Raising a lower bound for paired electrons, a few operators at a time: 6 electrons in 7 orbitals of thioketene

Thioketene (C₂H₂S, SMILES C=C=S, with its heavy atoms numbered from the left). Bond lengths in Å: C1–C2 1.29; C2–S 1.56. We keep 6 electrons in 7 localized RHF/6-31G orbitals, and freeze the other 24. Filled in the mean field: 1 = σ(C2–S), 2 = π(C1–C2), 3 = p(S). Empty: 4 = π*(C1–C2), 5 = σ*(C2–S), 6 = outer π(C2–S), 7 = outer π(C1–C2–S). Outer orbitals lie beyond the valence shells.

We keep only the states in which every orbital is empty or holds a pair (seniority zero), so that each orbital is a pseudospin. Let b_p remove the pair from orbital p, and n_p = b_p†b_p. Operators on different orbitals commute, b_p b_p = 0 and b_p b_p† = 1 − n_p. Then H = Σ ε_p n_p + Σ_(p<q) [V_pq n_p n_q + K_pq (b_p†b_q + b_q†b_p)], where ε is the energy of a pair, V the repulsion of two pairs and K the exchange integral. It is defined by these rounded values, in millihartree, and any others are zero.
ε1 = −5616, ε2 = −3727, ε3 = −3733, ε4 = −3253, ε5 = −3368, ε6 = −2249, ε7 = −1801
V12 = 1432, V13 = 1559, V14 = 1596, V15 = 2037, V16 = 1447, V17 = 1252, V23 = 939, V24 = 1567, V25 = 1282, V26 = 1117, V27 = 1210, V34 = 1026, V35 = 1580, V36 = 1216, V37 = 1054, V45 = 1440, V46 = 1169, V47 = 1227, V56 = 1374, V57 = 1190, V67 = 964
K12 = 21, K13 = 32, K14 = 29, K15 = 124, K16 = 10, K17 = 7, K23 = 13, K24 = 133, K25 = 11, K26 = 24, K27 = 40, K34 = 41, K35 = 24, K36 = 39, K37 = 25, K45 = 23, K46 = 33, K47 = 48, K56 = 11, K57 = 12, K67 = 63

E₀ is the lowest energy of this H for 3 pairs. Leaving out states can only raise the energy, so a lower bound for this H is not one for the whole active space. ⟨H⟩ is linear in the moments, the expectation values of normal-ordered products. As H is real, we can take the state to be real, so that a product and its adjoint have the same moment. Minimizing ⟨H⟩ over all values of the moments that meet a chosen set of necessary conditions is a semidefinite program, and gives a lower bound (the moment or sum-of-squares hierarchy, or bootstrap).

The conditions that we impose are:
- Products of occupations have the moments of some probability distribution over determinants with 3 pairs. Any other moment has the box bounds ±0.5.
- The square O†O has ⟨O†O⟩ ≥ 0 for every real combination O of the operators in a chosen basis, so that their moment matrix ⟨A†B⟩ is positive semidefinite. The basis can hold products of b, b† and n on up to two orbitals. The matrix has a block for each change in the number of pairs: b (with nb), b† (with nb†), b†b (with 1, n and nn), bb and b†b†. A moment enters the program when it first appears in H or in a condition, so a larger basis can bring new unknowns. So we test a candidate on the known part of its matrix, leaving out the operators whose products with it are new moments.

This H is small enough to diagonalize, so we do that first. To make a trial state, we take the main kets of the exact lowest state, and optimize and round their amplitudes. This trial state, which we don't normalize, gives an upper bound. Its kets list the orbitals that hold a pair.
ψ = 100|1 2 3⟩ − 17|1 3 4⟩ − 6|2 3 5⟩ − 3|1 2 4⟩ − 2|1 2 5⟩ − 2|1 2 6⟩ − 2|1 3 7⟩ − |2 3 4⟩ + |3 4 5⟩ − |1 2 7⟩
Its energy is U ≈ −9180.235, and its correlation energy, counted from its first ket, is 34. The orbitals hold 1.99, 1.94, 2.00, 0.06, 0.01, 0.00 and 0.00 electrons. By the gap we mean U minus the lower bound, and by a gain or loss a rise or fall of the lower bound. We also use E₀ to judge our progress and decide when to stop.

We start with an empty basis. The bound is then −9909.

At each step we look for single operators or small groups that would rule out the current minimizer, and shortlist them, mainly by cheap estimates that use ψ. We try each candidate by solving again, and keep the one that raises the bound most per operator. Those that we show or work through are picked afterwards: the winner, and a sample that favours large gains and violations. Choices are made before rounding, and ties or very near ties are broken arbitrarily. Gains, losses and computed bounds follow from the rounded gaps, so a very small gain or loss shows as zero. Moments, matrix entries, weights and other diagnostics are each rounded from unrounded values, so they can disagree in the last digits, or show as zero when small. Numbers are computed in floating point unless they are called proved. Proved bounds are rounded outwards, and the windows between them come from the printed numbers, as do percentages. By the minimizer we mean the optimal moments, taken near their analytic centre if they aren't unique.

The dual solution is a certificate: it writes ⟨H⟩ as the bound plus nonnegative terms, such as weighted squares. A term's slack is its value in ψ, so the slacks add up to the gap and show where the bound, or ψ, falls short. In a tight certificate, an operator's square can therefore have a large weight only if the operator nearly annihilates ψ. A certificate's split into squares isn't unique, so squares that we quote in different places can come from different splits. In tables, O combines the new operators, and perhaps some already in the basis, so that its square has a negative average at the minimizer.

Step 1. The gap is 729. We try 12 candidates, and show 7.
The off-diagonal moments that lower the minimizer's energy most, relative to ψ, are ⟨b1†b5⟩ = −0.5 (−0.06 in ψ; coefficient 248 in ⟨H⟩, counting every term with this moment), ⟨b2†b4⟩ = −0.5 (−0.16 in ψ; coefficient 266 in ⟨H⟩), ⟨b6†b7⟩ = −0.5 (0.00 in ψ; coefficient 126 in ⟨H⟩) and ⟨b4†b7⟩ = −0.5 (0.00 in ψ; coefficient 96 in ⟨H⟩).
add | O | ⟨O†O⟩ | in ψ | gain
n2, b2†b4 | b2†b4 + 0.4 n2 | −0.24 | 0.052 | 110
b1, b4, b5 | b4 + b5 + 0.6 b1 | −1.8 | 0.31 | 162
b2, b4, b7 | b4 + b7 + 0.6 b2 | −1.8 | 0.17 | 197
b4, b6, b7 | b4 + b6 + b7 | −3.0 | 0.04 | 144
b5, b6, b7 | b5 + b6 + b7 | −3.0 | 0.01 | 86
b1†, b2†, b4† | b1† + b2† + 0.6 b4† | −1.8 | 0.18 | 159
b4†, n4b2† | n4b2† + 0.4 b4† | −0.24 | 0.052 | 110
We keep b2, b4 and b7. To see why b4 and b2 go together, note that b4|1 3 4⟩ = b2|1 2 3⟩. These kets have amplitudes −17 and 100 in ψ, so they cancel in b4 + 0.17 b2. Its square averages to 0.0010 in ψ, against 0.029 for b4 alone. The new certificate has b2 in the square of b4 + 0.3 b7 + 0.18 b2, with weight 732, and its cross terms with b2 supply all of the coefficient 266 of ⟨b2†b4⟩ in ⟨H⟩.

Step 2. The gap is 532. We try 14 candidates, and show 8.
Terms with most slack, taking at most one from each block: 248(0.5 + ⟨b1†b5⟩) has 109; 126(0.5 + ⟨b6†b7⟩) has 63; 82(0.5 + ⟨b3†b4⟩) has 39.
(a) The minimizer has ⟨b6†b7⟩ = −0.5 (0.00 in ψ; coefficient 126 in ⟨H⟩), ⟨n6⟩ = 0 and ⟨n7⟩ = 0.00. For O = b6 + b7,
⟨O†O⟩ = ⟨n6⟩ + ⟨n7⟩ + 2⟨b6†b7⟩ = 0.00 + 0.00 − 1.00 = −1.00, against less than 0.01 in ψ.
Adding b6 would constrain ⟨b6†b7⟩, ⟨b4†b6⟩ and ⟨b2†b6⟩, whose box-bound terms have slack 63 + 33 + 24 = 120. It gains 120.
(b) The minimizer has ⟨b5†b7⟩ = −0.5 (0.00 in ψ; coefficient 24 in ⟨H⟩) and ⟨n5⟩ = 0. For O = b5 + b7,
⟨O†O⟩ = ⟨n5⟩ + ⟨n7⟩ + 2⟨b5†b7⟩ = 0.00 + 0.00 − 1.00 = −1.00, against less than 0.01 in ψ.
Adding b5 would constrain ⟨b4†b5⟩, ⟨b5†b7⟩ and ⟨b2†b5⟩, whose box-bound terms have slack 23 + 12 + 11 = 46. It gains 46.
(c) The minimizer has ⟨b1†b3⟩ = −0.5 (0.00 in ψ; coefficient 64 in ⟨H⟩), ⟨b3†b5⟩ = −0.5 (−0.02 in ψ; coefficient 48 in ⟨H⟩), ⟨b1†b5⟩ = −0.5 (−0.06 in ψ; coefficient 248 in ⟨H⟩), ⟨n1⟩ = 1 and ⟨n3⟩ = 1.00. For O = b1† + b3† + 0.6 b5†,
⟨O†O⟩ = [1 − ⟨n1⟩] + [1 − ⟨n3⟩] + 0.36[1 − ⟨n5⟩] + 2⟨b1†b3⟩ + 1.2⟨b1†b5⟩ + 1.2⟨b3†b5⟩ = 0.00 + 0.00 + 0.36 − 1.00 − 0.60 − 0.60 = −1.84, against 0.27 in ψ.
Adding b1†, b3† and b5† would constrain ⟨b1†b5⟩, ⟨b1†b3⟩ and ⟨b3†b5⟩, whose box-bound terms have slack 109 + 32 + 23 = 164. They gain 166.
Gains from other candidates: b1, b3 and b5 → 297; b1 and b5 → 198; b1, b5 and b6 → 339; b3, b5 and b6 → 310; b3 and b6 → 230.
We keep b6.

Step 3. The gap is 412. We try 12 candidates, and show 8.
(a) The minimizer has ⟨b3†b7⟩ = −0.5 (−0.01 in ψ; coefficient 50 in ⟨H⟩), ⟨b3†b6⟩ = −0.5 (−0.02 in ψ; coefficient 78 in ⟨H⟩), ⟨n3⟩ = 1.00, ⟨n6⟩ = 0.00, ⟨n7⟩ = 0.00 and ⟨b6†b7⟩ = 0.00. For O = b6 + b7 + 0.7 b3,
⟨O†O⟩ = ⟨n6⟩ + ⟨n7⟩ + 0.49⟨n3⟩ + 2⟨b6†b7⟩ + 1.4⟨b3†b6⟩ + 1.4⟨b3†b7⟩ = 0.00 + 0.00 + 0.49 + 0.00 − 0.70 − 0.70 = −0.91, against 0.45 in ψ.
Adding b3 would constrain ⟨b3†b4⟩, ⟨b3†b6⟩, ⟨b3†b7⟩ and ⟨b2†b3⟩, whose box-bound terms have slack 39 + 37 + 25 + 13 = 114. It gains 110.
(b) The minimizer has ⟨b5†b6⟩ = −0.5 (0.00 in ψ; coefficient 22 in ⟨H⟩), ⟨b1†b6⟩ = −0.5 (0.00 in ψ; coefficient 20 in ⟨H⟩), ⟨b3†b5⟩ = −0.5 (−0.02 in ψ; coefficient 48 in ⟨H⟩), ⟨n1⟩ = 1, ⟨n5⟩ = 0, ⟨b1†b3⟩ = −0.5 and ⟨b1†b5⟩ = −0.5. For O = b5 + b6 + 0.6 b1 + 0.6 b3,
⟨O†O⟩ = ⟨n5⟩ + ⟨n6⟩ + 0.36⟨n1⟩ + 0.36⟨n3⟩ + 2⟨b5†b6⟩ + 1.2⟨b1†b5⟩ + 1.2⟨b3†b5⟩ + 1.2⟨b1†b6⟩ + 1.2⟨b3†b6⟩ + 0.72⟨b1†b3⟩ = 0.72 (diagonal) − 3.76 (cross terms) = −3.04, against 0.61 in ψ.
Adding b1, b3 and b5 would constrain ⟨b1†b5⟩, ⟨b3†b4⟩, ⟨b3†b6⟩, ⟨b1†b3⟩ and 11 more, whose box-bound terms have slack 109 + 39 + 37 + 32 + 184 = 401. They gain 357, and separately they gain 50, 110 and 57.
Gains from other candidates: b1 → 50; b1 and b3 → 162; b5 → 57; b1†, b2† and b5† → 140; b1†, b3† and b5† → 166; b5† and n5b1† → 117.
We keep b1, b3 and b5.

Step 4. The gap is 55.4. We try 20 candidates, and show 8.
(a) The minimizer has ⟨b1†b3⟩ = −0.5 (0.00 in ψ; coefficient 64 in ⟨H⟩), ⟨n1⟩ = 1, ⟨n3⟩ = 0.99 and ⟨n1n3⟩ = 0.99. For O = n1b3† + n3b1†,
⟨O†O⟩ = [⟨n1⟩ − ⟨n1n3⟩] + [⟨n3⟩ − ⟨n1n3⟩] + 2⟨b1†b3⟩ = 0.01 + 0.00 − 1.00 = −0.99, against 0.01 in ψ.
Adding n1b3† and n3b1† would constrain ⟨b1†b3⟩, whose box-bound term has slack 23. They gain 27.7.
(b) For O = b3 − 0.9 n1b3 + 0.4 b1,
⟨O†O⟩ = ⟨n3⟩ + 0.81⟨n1n3⟩ + 0.16⟨n1⟩ − 1.8⟨n1n3⟩ + 0.8⟨b1†b3⟩ = 0.99 + 0.80 + 0.16 − 1.78 − 0.40 = −0.23, against 0.17 in ψ.
Adding n1b3 would bring in 5 new moments. It gains 27.0.
Gains from other candidates: the constant, n1 and b3†b1 → 27.7; n1 and b1†b3 → 26.9; n2b3 → 3.5; b1†, b2† and b3† → 47.3; b1† and b3† → 27.7; b1† and n1b3† → 27.7.
We keep n1b3. Note that n1b3|1 2 3⟩ = b3|1 2 3⟩. So this ket of ψ is annihilated by n1b3 − b3. Its square averages to 0.004 in ψ, against 1.0 for n1b3 alone. The new certificate has n1b3 in the square of b3 − n1b3 + 0.03 b1 + …, with weight 938.

Step 5. The gap is 28.39. We try 22 candidates, and show 8.
(a) The minimizer has ⟨b1†b2⟩ = −0.5 (0.00 in ψ; coefficient 42 in ⟨H⟩), ⟨n1⟩ = 1.00, ⟨n2⟩ = 0.98 and ⟨n1n2⟩ = 0.98. For O = b2 − 0.9 n1b2 + 0.4 b1,
⟨O†O⟩ = ⟨n2⟩ + 0.81⟨n1n2⟩ + 0.16⟨n1⟩ − 1.8⟨n1n2⟩ + 0.8⟨b1†b2⟩ = 0.98 + 0.79 + 0.16 − 1.76 − 0.40 = −0.23, against 0.17 in ψ.
Adding n1b2 would bring in 4 new moments, and constrain ⟨n1b2†b3⟩, whose box-bound term has slack 4.8. It gains 13.75.
(b) The minimizer has ⟨n1b2†b3⟩ = −0.5 (0.01 in ψ; coefficient 0 in ⟨H⟩) and ⟨n1n3⟩ = 0.99. For O = b2†b1 + b3†b1,
⟨O†O⟩ = [⟨n1⟩ − ⟨n1n2⟩] + [⟨n1⟩ − ⟨n1n3⟩] + 2⟨n1b2†b3⟩ = 0.02 + 0.01 − 1.00 = −0.97, against 0.04 in ψ.
Adding b2†b1 and b3†b1 would constrain ⟨n1b2†b3⟩, whose box-bound term has slack 4.8. They gain 4.59.
(c) For O = n1b2† + n2b1†,
⟨O†O⟩ = [⟨n1⟩ − ⟨n1n2⟩] + [⟨n2⟩ − ⟨n1n2⟩] + 2⟨b1†b2⟩ = 0.02 + 0.00 − 1.00 = −0.98, against 0.04 in ψ.
Adding n1b2† and n2b1† would constrain ⟨b1†b2⟩, whose box-bound term has slack 14.9. They gain 14.71.
Gains from other candidates: the constant, b2†b1 and b3†b1 → 14.08; n2b1 → 10.80; n2b3 → 3.25; b1† and b2† → 14.70; b2† and n2b1† → 14.71.
We keep n1b2. Note that n1b2|1 2 3⟩ = b2|1 2 3⟩. So this ket of ψ is annihilated by n1b2 − b2. Its square averages to 0.004 in ψ, against 1.0 for n1b2 alone. The new certificate has n1b2 in the square of b2 − n1b2 + 0.05 b1 + …, with weight 329.

Step 6. The gap is 14.64. We try 22 candidates.
Off the diagonal, the energy is lowered most by ⟨b2†b3⟩ = −0.50 (0.01 in ψ; coefficient 26 in ⟨H⟩), ⟨b1†b5⟩ = −0.10 (−0.06 in ψ; coefficient 248 in ⟨H⟩) and ⟨b1†b3⟩ = −0.04 (0.00 in ψ; coefficient 64 in ⟨H⟩).
As a check, we then solve for each operator not yet in block b, with these gains: n1b4 → 0.13; n1b5 → 1.70; n1b6 → 0.01; n1b7 → 0.00; n2b1 → 0.96; n2b3 → 3.37; n2b4 → 0.00; n2b5 → 0.69; n2b6 → 0.00; n2b7 → 0.00; n3b1 → 1.58; n3b2 → 4.14; n3b4 → 0.10; n3b5 → 0.18; n3b6 → 0.00; n3b7 → 0.00; n4b1 → 0.01; n4b2 → 0.00; n4b3 → 0.00; n4b5 → 0.00; n4b6 → 0.00; n4b7 → 0.00; n5b1 → 0.11; n5b2 → 0.10; n5b3 → 0.44; n5b4 → 0.00; n5b6 → 0.00; n5b7 → 0.00; n6b1 → 0.00; n6b2 → 0.00; n6b3 → 0.00; n6b4 → 0.00; n6b5 → 0.00; n6b7 → 0.01; n7b1 → 0.00; n7b2 → 0.00; n7b3 → 0.00; n7b4 → 0.00; n7b5 → 0.00; n7b6 → 0.00.
The best of these is also the best of our candidates. We keep n3b2.

If a square averages to −v at the minimizer, forcing it up to zero should raise the bound by about kv²/2, where k is its stiffness. A new operator often gains more than that, since it allows other squares too. One extra solve gives the stiffness of every square: 1/k = gᵀ(∇²Φ)⁻¹g, where g is the gradient of that average with respect to the independent moments, and Φ = −μ Σ log det is the interior-point solver's barrier, summed over the blocks and scalar inequalities, at the central path's point with μ = gap/200. These estimates can be a poor guide, so we leave them out at steps where box bounds account for much of the gap, and out of a step's table, or its set of worked examples, if that has an estimate far above the gap.

Step 7. The gap is 10.50. We try 26 candidates, and show 10.
(a) The minimizer has ⟨n1n5⟩ = 0.010 (0.000 in ψ), ⟨b1†b5⟩ = −0.107 (−0.06 in ψ; coefficient 248 in ⟨H⟩), ⟨n1⟩ = 1.00 and ⟨n5⟩ = 0.012. For O = b1†b5 + 0.1 n1,
⟨O†O⟩ = [⟨n5⟩ − ⟨n1n5⟩] + 0.01⟨n1⟩ + 0.2⟨b1†b5⟩ = 0.0020 + 0.0100 − 0.0214 = −0.0094, against 0.0016 in ψ.
Adding n1 and b1†b5 would give the enlarged matrix the lowest eigenvalue −0.010, whose eigenvector's square has stiffness 47000, which suggests a gain of 2.4. They gain 3.14.
(b) The minimizer has ⟨n1n5⟩ = 0.0105 (0.000 in ψ). For O = b5 − 0.6 n1b5 + 0.1 b1,
⟨O†O⟩ = ⟨n5⟩ + 0.36⟨n1n5⟩ + 0.01⟨n1⟩ − 1.2⟨n1n5⟩ + 0.2⟨b1†b5⟩ = 0.0120 + 0.0038 + 0.0100 − 0.0126 − 0.0214 = −0.0082, against 0.0017 in ψ.
Adding n1b5 would bring in 4 new moments, and give eigenvalue −0.0062 and stiffness 120000, so we expect 2.3. It gains 3.14.
(c) The minimizer has ⟨n1b2†b3⟩ = −0.092 (0.01 in ψ; coefficient 0 in ⟨H⟩), ⟨n3⟩ = 0.99, ⟨n1n3⟩ = 0.99, ⟨n2n3⟩ = 0.96, ⟨n3n4⟩ = 0.03, ⟨n1b3†b4⟩ = −0.04 and ⟨n3b2†b4⟩ = −0.17. For O = n1b3† + n3b2† + 0.2 n3b4†,
⟨O†O⟩ = [⟨n1⟩ − ⟨n1n3⟩] + [⟨n3⟩ − ⟨n2n3⟩] + 0.04[⟨n3⟩ − ⟨n3n4⟩] + 2⟨n1b2†b3⟩ + 0.4⟨n1b3†b4⟩ + 0.4⟨n3b2†b4⟩ = 0.010 + 0.030 + 0.038 − 0.184 − 0.016 − 0.068 = −0.190, against 0.002 in ψ.
Adding n1b3†, n3b2† and n3b4† would give eigenvalue −0.090 and stiffness 590, so we expect 2.4. They gain 0.74.
Gains from other candidates: b2†b1, b3†b1 and b4†b1 → 0.74; n2b3 → 0.58; n3b1 → 1.20; b1†, b2† and b3† → 2.36; b1†, b3† and n1b2† → 2.36; b1†, n1b2† and n1b3† → 2.36; b1† and n1b5† → 3.14.
We keep n1b5. Note that n1b5|1 2 5⟩ = n1b3|1 2 3⟩. These kets have amplitudes −2 and 100 in ψ, so they cancel in n1b5 + 0.02 n1b3. Its square averages to 0.000011 in ψ, against 0.00039 for n1b5 alone. The new certificate has n1b5 in the square of n1b5 − 0.63 b5 − 0.05 b1 + 0.017 n1b3 + …, with weight 2649.

Step 8. The gap is 7.36. We try 22 candidates.
Off the diagonal, the energy is lowered most by ⟨b1†b3⟩ = −0.07 (0.00 in ψ; coefficient 64 in ⟨H⟩), ⟨b1†b5⟩ = −0.072 (−0.060 in ψ; coefficient 248 in ⟨H⟩) and ⟨b1†b2⟩ = −0.05 (0.00 in ψ; coefficient 42 in ⟨H⟩).
As a check, we then solve for each operator not yet in block b, with these gains: n1b4 → 0.04; n1b6 → 0.00; n1b7 → 0.00; n2b1 → 0.78; n2b3 → 0.08; n2b4 → 0.00; n2b5 → 0.58; n2b6 → 0.05; n2b7 → 0.05; n3b1 → 2.76; n3b4 → 0.43; n3b5 → 1.08; n3b6 → 0.05; n3b7 → 0.05; n4b1 → 0.00; n4b2 → 0.00; n4b3 → 0.00; n4b5 → 0.00; n4b6 → 0.00; n4b7 → 0.00; n5b1 → 0.00; n5b2 → 0.78; n5b3 → 1.74; n5b4 → 0.00; n5b6 → 0.00; n5b7 → 0.00; n6b1 → 0.00; n6b2 → 0.00; n6b3 → 0.00; n6b4 → 0.00; n6b5 → 0.00; n6b7 → 0.00; n7b1 → 0.00; n7b2 → 0.00; n7b3 → 0.00; n7b4 → 0.00; n7b5 → 0.00; n7b6 → 0.00.
The best of these is also the best of our candidates. We keep n3b1. Note that n3b1|1 2 3⟩ = b1|1 2 3⟩. So this ket of ψ is annihilated by n3b1 − b1. Its square averages to 0.002 in ψ, against 1.0 for n3b1 alone. The new certificate has n3b1 in the square of n3b1 − 0.99 b1 − 0.62 b3 + 0.62 n1b3 + …, with weight 46.

Step 9. The gap is 4.60. We try 25 candidates, and show 8.
Terms with most slack: the square of b4 + 0.99 b2 − 0.76 n1b2 + 0.57 b6 + … with weight 239 has 2.6.
(a) The minimizer has ⟨b1†b2⟩ = −0.065 (0.00 in ψ; coefficient 42 in ⟨H⟩), ⟨n1⟩ = 1.00, ⟨n2⟩ = 0.97 and ⟨n1n2⟩ = 0.963. For O = b2 − n1b2 + 0.8 b1 − 0.8 n2b1,
⟨O†O⟩ = ⟨n2⟩ + 1.64⟨n1n2⟩ + 0.64⟨n1⟩ − 3.28⟨n1n2⟩ + 1.6⟨b1†b2⟩ = 0.970 + 1.579 + 0.640 − 3.159 − 0.104 = −0.074, against 0.024 in ψ.
Adding n2b1 would bring in 5 new moments, and give eigenvalue −0.033 and stiffness 7500, so we expect 4.1. It gains 1.55.
(b) For O = n2b1† + 0.8 n1b2†,
⟨O†O⟩ = [⟨n2⟩ − ⟨n1n2⟩] + 0.64[⟨n1⟩ − ⟨n1n2⟩] + 1.6⟨b1†b2⟩ = 0.007 + 0.024 − 0.104 = −0.073, against 0.024 in ψ.
Adding n1b2† and n2b1† would give eigenvalue −0.048 and stiffness 3600, so we expect 4.1. They gain 1.54.
(c) The minimizer has ⟨n3b1†b2⟩ = −0.065 (0.00 in ψ; coefficient 0 in ⟨H⟩), ⟨n3⟩ = 0.998, ⟨n1n3⟩ = 0.99 and ⟨n2n3⟩ = 0.97. For O = b1†b3 + 0.8 b2†b3,
⟨O†O⟩ = [⟨n3⟩ − ⟨n1n3⟩] + 0.64[⟨n3⟩ − ⟨n2n3⟩] + 1.6⟨n3b1†b2⟩ = 0.008 + 0.018 − 0.104 = −0.078, against 0.024 in ψ.
Adding b1†b3 and b2†b3 would give eigenvalue −0.048 and stiffness 3500, so we expect 4.0. They gain 1.53.
Gains from other candidates: b1†b3, b2†b3 and b4†b3 → 1.96; n2b3 → 0.24; b1† and n1b2† → 1.54; b2† and n2b1† → 1.54; n3b1†, n3b2† and n3b4† → 1.96.
We keep n2b1. The new certificate has n2b1 in the square of n1b2 − 0.59 b2 − 0.41 n3b2 + 0.32 n2b1 + …, with weight 47.

Step 10. The gap is 3.05. We try 26 candidates, and show 7.
Terms with most slack: the square of b4 + 0.65 b6 + 0.36 b2 + 0.28 b7 + … with weight 517 has 1.6.
Off the diagonal, the energy is lowered most by ⟨b1†b4⟩ = −0.035 (−0.010 in ψ; coefficient 58 in ⟨H⟩), ⟨b3†b4⟩ = −0.046 (−0.029 in ψ; coefficient 82 in ⟨H⟩), ⟨b2†b3⟩ = −0.04 (0.01 in ψ; coefficient 26 in ⟨H⟩) and ⟨b2†b4⟩ = −0.168 (−0.165 in ψ; coefficient 266 in ⟨H⟩).
add | lowest eigenvector of the enlarged matrix | eigenvalue −v | eigenvector's square in ψ | k | kv²/2 | gain
b1†b3, b2†b3, b4†b3 | 0.7 b1†b3 + 0.7 b2†b3 + 0.1 b4†b3 | −0.014 | 0.0024 | 16000 | 1.6 | 0.41
n2b3 | 0.7 n3b2 + 0.4 n2b3 − 0.4 b2 − 0.3 n1b2 + … | −0.016 | 0.011 | 2800 | 0.36 | 0.24
n2b4 | 0.9 n2b4 + 0.3 b4 + 0.2 n3b2 − 0.06 b2 + … | −0.0018 | 0.0026 | 110000 | 0.18 | 0.23
n3b4 | 0.8 b4 − 0.5 n3b4 + 0.03 n3b2 + 0.03 b2 + … | −0.0013 | 0.00034 | 330000 | 0.28 | 0.21
b1†, n3b2†, n3b4† | 0.7 b1† + 0.7 n3b2† + 0.1 n3b4† | −0.014 | 0.0024 | 15000 | 1.5 | 0.41
b3†, n3b2†, n3b4† | 0.7 b3† + 0.7 n3b2† + 0.1 n3b4† | −0.044 | 0.0009 | 1200 | 1.2 | 0.50
n3b1†, n3b2†, n3b4† | 0.7 n3b1† + 0.7 n3b2† + 0.1 n3b4† | −0.014 | 0.0024 | 16000 | 1.6 | 0.41
We keep n2b3.

Step 11. The gap is 2.813. We try 27 candidates, and show 9.
(a) The minimizer has ⟨n3b1†b2⟩ = −0.011 (0.002 in ψ; coefficient 0 in ⟨H⟩), ⟨n2b1†b4⟩ = −0.035 (−0.010 in ψ; coefficient 0 in ⟨H⟩), ⟨n2⟩ = 0.965, ⟨n3⟩ = 0.999, ⟨n1n2⟩ = 0.962, ⟨n2n3⟩ = 0.965, ⟨n2n4⟩ = 0 and ⟨n3b2†b4⟩ = −0.170. For O = n2b1† + 0.9 n3b2† + 0.2 n2b4†,
⟨O†O⟩ = [⟨n2⟩ − ⟨n1n2⟩] + 0.81[⟨n3⟩ − ⟨n2n3⟩] + 0.04[⟨n2⟩ − ⟨n2n4⟩] + 1.8⟨n3b1†b2⟩ + 0.4⟨n2b1†b4⟩ + 0.36⟨n3b2†b4⟩ = 0.003 + 0.028 + 0.039 − 0.020 − 0.014 − 0.061 = −0.025, against 0.0052 in ψ.
Adding n2b1†, n3b2† and n2b4† would give eigenvalue −0.014 and stiffness 17000, so we expect 1.7. They gain 0.396.
(b) The minimizer has ⟨n2b3†b4⟩ = −0.051 (−0.029 in ψ; coefficient 0 in ⟨H⟩), ⟨n2n4⟩ = 0 (0.0010 in ψ) and ⟨n2b1†b3⟩ = 0.00. For O = n2b4 + 0.05 n2b3 + 0.04 n2b1,
⟨O†O⟩ = ⟨n2n4⟩ + 0.0025⟨n2n3⟩ + 0.0016⟨n1n2⟩ + 0.1⟨n2b3†b4⟩ + 0.08⟨n2b1†b4⟩ + 0.004⟨n2b1†b3⟩ = 0.0000 + 0.0024 + 0.0015 − 0.0051 − 0.0028 + 0.0000 = −0.0040, against 0.0013 in ψ.
Adding n2b4 would bring in 6 new moments, and give eigenvalue −0.0064 and stiffness 36000, so we expect 0.74. It gains 0.822.
Gains from other candidates: b1†b3, b2†b3 and b4†b3 → 0.402; n3b4 → 0.211; n4b1 → 0.009; n4b3 → 0.019; b4†, n1b2† and n2b1† → 0.393; n1b2†, n2b1† and n2b4† → 0.394; b1b2, b2b3 and b2b4 → 0.822.
We keep n2b4.

Step 12. The gap is 1.991. We try 28 candidates, and show 8.
Terms with most slack: the square of b6 + 0.49 b4 + 0.38 b7 + 0.18 n1b5 + … with weight 561 has 0.6.
(a) The minimizer has ⟨b1†b2⟩ = −0.008 (0.002 in ψ; coefficient 42 in ⟨H⟩), ⟨n2b1†b4⟩ = −0.025 (−0.010 in ψ; coefficient 0 in ⟨H⟩), ⟨n2⟩ = 0.969, ⟨n1n2⟩ = 0.966, ⟨n2n4⟩ = 0.00 and ⟨b2†b4⟩ = −0.171. For O = b2† + 0.9 n2b1† + 0.2 n2b4†,
⟨O†O⟩ = [1 − ⟨n2⟩] + 0.81[⟨n2⟩ − ⟨n1n2⟩] + 0.04[⟨n2⟩ − ⟨n2n4⟩] + 1.8⟨b1†b2⟩ + 0.4⟨b2†b4⟩ + 0.36⟨n2b1†b4⟩ = 0.031 + 0.002 + 0.039 − 0.014 − 0.068 − 0.009 = −0.019, against 0.0037 in ψ.
Adding b2†, n2b1† and n2b4† would give eigenvalue −0.011 and stiffness 14000, so we expect 0.85. They gain 0.288.
(b) The minimizer has ⟨n3b2†b4⟩ = −0.1706 (−0.165 in ψ; coefficient 0 in ⟨H⟩), ⟨n3b1†b4⟩ = −0.025 (−0.010 in ψ; coefficient 0 in ⟨H⟩), ⟨n1n3⟩ = 1.00, ⟨n2n3⟩ = 0.967, ⟨n3n4⟩ = 0.03011 and ⟨n3b1†b2⟩ = −0.007. For O = n3b4 + 0.18 n3b2 + 0.03 n3b1,
⟨O†O⟩ = ⟨n3n4⟩ + 0.0324⟨n2n3⟩ + 0.0009⟨n1n3⟩ + 0.36⟨n3b2†b4⟩ + 0.06⟨n3b1†b4⟩ + 0.0108⟨n3b1†b2⟩ = 0.03011 + 0.03133 + 0.00090 − 0.06142 − 0.00150 − 0.00008 = −0.00066, against 0.00053 in ψ.
Adding n3b4 would bring in 5 new moments, and give eigenvalue −0.0013 and stiffness 88000, so we expect 0.074. It gains 0.312.
Gains from other candidates: b1†b3, b2†b3 and b4†b3 → 0.316; n2b6 → 0.021; n3b5 → 0.119; n3b7 → 0.070; b3†, n3b1† and n3b5† → 0.340; b1†b2†, b1†b4† and b1†b5† → 0.558.
We keep n3b4.

Step 13. The gap is 1.679. We try 27 candidates, and show 11.
(a) The minimizer has ⟨n1b2†b3⟩ = −0.004 (0.005 in ψ; coefficient 0 in ⟨H⟩), ⟨n1⟩ = 0.996, ⟨n1n2⟩ = 0.965, ⟨n1n3⟩ = 0.995, ⟨n1n4⟩ = 0.03, ⟨n1b2†b4⟩ = −0.171 and ⟨n1b3†b4⟩ = −0.037. For O = b3†b1 + 0.9 b2†b1 + 0.2 b4†b1,
⟨O†O⟩ = [⟨n1⟩ − ⟨n1n3⟩] + 0.81[⟨n1⟩ − ⟨n1n2⟩] + 0.04[⟨n1⟩ − ⟨n1n4⟩] + 1.8⟨n1b2†b3⟩ + 0.4⟨n1b3†b4⟩ + 0.36⟨n1b2†b4⟩ = 0.0010 + 0.0251 + 0.0386 − 0.0072 − 0.0148 − 0.0616 = −0.0189, against 0.0019 in ψ.
Adding b2†b1, b3†b1 and b4†b1 would give eigenvalue −0.010 and stiffness 3300, so we expect 0.17. They gain 0.138.
(b) The minimizer has ⟨b1†b2⟩ = −0.0095 (0.002 in ψ; coefficient 42 in ⟨H⟩), ⟨n2⟩ = 0.969, ⟨n4⟩ = 0.03, ⟨n1n2⟩ = 0.9654 and ⟨n2b1†b4⟩ = −0.014. For O = n1b2† + 0.9 n2b1† + 0.2 b4†,
⟨O†O⟩ = [⟨n1⟩ − ⟨n1n2⟩] + 0.81[⟨n2⟩ − ⟨n1n2⟩] + 0.04[1 − ⟨n4⟩] + 1.8⟨b1†b2⟩ + 0.4⟨n1b2†b4⟩ + 0.36⟨n2b1†b4⟩ = 0.0306 + 0.0029 + 0.0388 − 0.0171 − 0.0684 − 0.0050 = −0.0182, against 0.0038 in ψ.
Adding b4†, n1b2† and n2b1† would give eigenvalue −0.010 and stiffness 20000, so we expect 1.0. They gain 0.258.
Gains from other candidates: n1b4 → 0.076; n2b6 → 0.025; n3b5 → 0.087; n3b7 → 0.072; n5b4 → 0.072; b1†, n1b2† and n3b4† → 0.268; n1b2†, n2b1† and n2b4† → 0.258; n1b2†, n2b1† and n3b4† → 0.262; b1b3 and b3b5 → 0.076.
We keep b1†, n1b2† and n3b4†. The new certificate has n3b4† in the square of n1b2† + 0.44 b1† + 0.18 n3b4†, with weight 35.

Step 14. The gap is 1.411. We try 29 candidates, and show 9.
Slack in each block or other part of the certificate, leaving out any that rounds to zero: determinants 0.20, b 1.17, b† 0.04.
Terms with most slack: the square of n2b4 − 0.96 b6 − 0.57 b4 − 0.4 b5 + … with weight 736 has 0.48.
Off the diagonal, the energy is lowered most by ⟨b2†b4⟩ = −0.170 (−0.165 in ψ; coefficient 266 in ⟨H⟩), ⟨b3†b4⟩ = −0.039 (−0.029 in ψ; coefficient 82 in ⟨H⟩) and ⟨b2†b6⟩ = −0.011 (0.000 in ψ; coefficient 48 in ⟨H⟩).
add | eigenvector | −v | in ψ | k | kv²/2 | gain
b5†b1, n3n5 | n3n5 + 0.06 b5†b1 | −0.0017 | 0.00001 | 150000 | 0.22 | 0.149
n3b5 | 0.8 n3b5 + 0.5 b5 + 0.04 n3b1 + 0.04 b1 + … | −0.0029 | 0.00008 | 56000 | 0.24 | 0.160
n5b4 | 0.5 n5b4 + 0.5 n1b5 − 0.5 n2b4 − 0.2 b4 + … | −0.00055 | 0.00014 | 1300000 | 0.20 | 0.138
n1b3† | 0.7 n1b3† + 0.7 n1b2† + 0.1 n3b4† + 0.1 b1† | −0.013 | 0.0013 | 3200 | 0.27 | 0.244
n1b3†, n2b3†, n3b2† | 0.5 n1b3† + 0.5 n2b3† + 0.5 n3b2† + 0.5 n1b2† + … | −0.025 | 0.0021 | 920 | 0.29 | 0.286
n3b1† | 0.8 n1b2† + 0.6 n3b1† + 0.1 n3b4† + 0.04 b1† | −0.0010 | 0.0018 | 18000 | 0.009 | 0.011
n2b3† | 0.7 n2b3† + 0.7 n1b2† + 0.1 n3b4† + 0.1 b1† | −0.012 | 0.0012 | 3000 | 0.22 | 0.119
n3b2† | 0.8 n3b2† + 0.5 b1† + 0.3 n1b2† + 0.2 n3b4† | −0.0012 | 0.0014 | 25000 | 0.018 | 0.025
b1b3, b3b5 | b3b5 + 0.06 b1b3 | −0.0017 | <0.00001 | 150000 | 0.22 | 0.150
We keep n1b3†.

Steps 15 to 18, showing only what we keep:
step | gap | add | O | ⟨O†O⟩ | in ψ | gain
15 | 1.167 | n1b5† | n1b3† + 0.9 b1† + 0.1 n1b5† + 0.05 n3b4† | −0.0032 | 0.0013 | 0.240
16 | 0.927 | b6† | n1b3† + 0.03 b6† + 0.03 n3b4† + 0.02 n1b5† | −0.00067 | 0.00024 | 0.146
17 | 0.781 | n2b4† | n1b3† + 0.9 n3b4† − 0.88 n2b4† | −0.0029 | 0.0020 | 0.122
18 | 0.659 | n3b7 | n3b7 − 0.1 n3b4 | −0.00035 | 0.000011 | 0.071

With 24 operators added, the bound is −9180.823 and the gap is 0.588. We stop here, because little is left to gain in this way.

Gains from completing one block: b†b → 0.176; b → 0.157; b† → 0.175; bb → 0.070; b†b† → 0.027.
Putting every allowed operator into the basis would leave a gap of 0.412.

To see which of the first 17 choices still matter, we take each out of the final basis in turn:
operators | gain when added | loss if removed now
b2, b4, b7 | 197 | 475
b6 | 120 | 169.6
b1, b3, b5 | 357 | 232.8
n1b3 | 27.0 | 0.565
n1b2 | 13.75 | 0.444
n3b2 | 4.14 | 0.038
n1b5 | 3.14 | 0.412
n3b1 | 2.76 | 0.061
n2b1 | 1.55 | 0.018
n2b3 | 0.24 | 0.034
n2b4 | 0.822 | 0.199
n3b4 | 0.312 | 0.130
b1†, n1b2†, n3b4† | 0.268 | 0.961
n1b3† | 0.244 | 0.633
n1b5† | 0.240 | 0.257
b6† | 0.146 | 0.143
n2b4† | 0.122 | 0.116

The sum-of-squares certificate for the conditions that we chose, rounded to rational numbers and verified in exact arithmetic, proves E₀ ≥ −9180.823. These are some of its main squares:
weight | operator | slack
3497 | n3b7 − 0.47 b7 + 0.03 n3b4 + … | 0.04
2594 | n3b4 − 0.5 b4 + 0.18 n3b2 − 0.09 b2 + … | 0.06
1077 | b1† + 0.06 n1b5† + 0.03 n3b4† + 0.03 n1b3† + … | 0.03
1041 | b5 + 0.06 b1 − 0.04 n1b5 + … | 0.06
580 | n2b4 − 0.34 b4 − 0.14 b2 + 0.08 n1b3 + … | 0.02
165 | n1b3† + 0.3 n3b4† − 0.25 n2b4† + 0.09 n1b2† + … | 0.05

With the trial state, we have proved −9180.823 ≤ E₀ ≤ −9180.234, a window of 0.589, or 1.7% of ψ's correlation energy. Our earlier diagonalization gave E₀ ≈ −9180.647, so the lower bound is off by 0.176 and the upper by 0.413.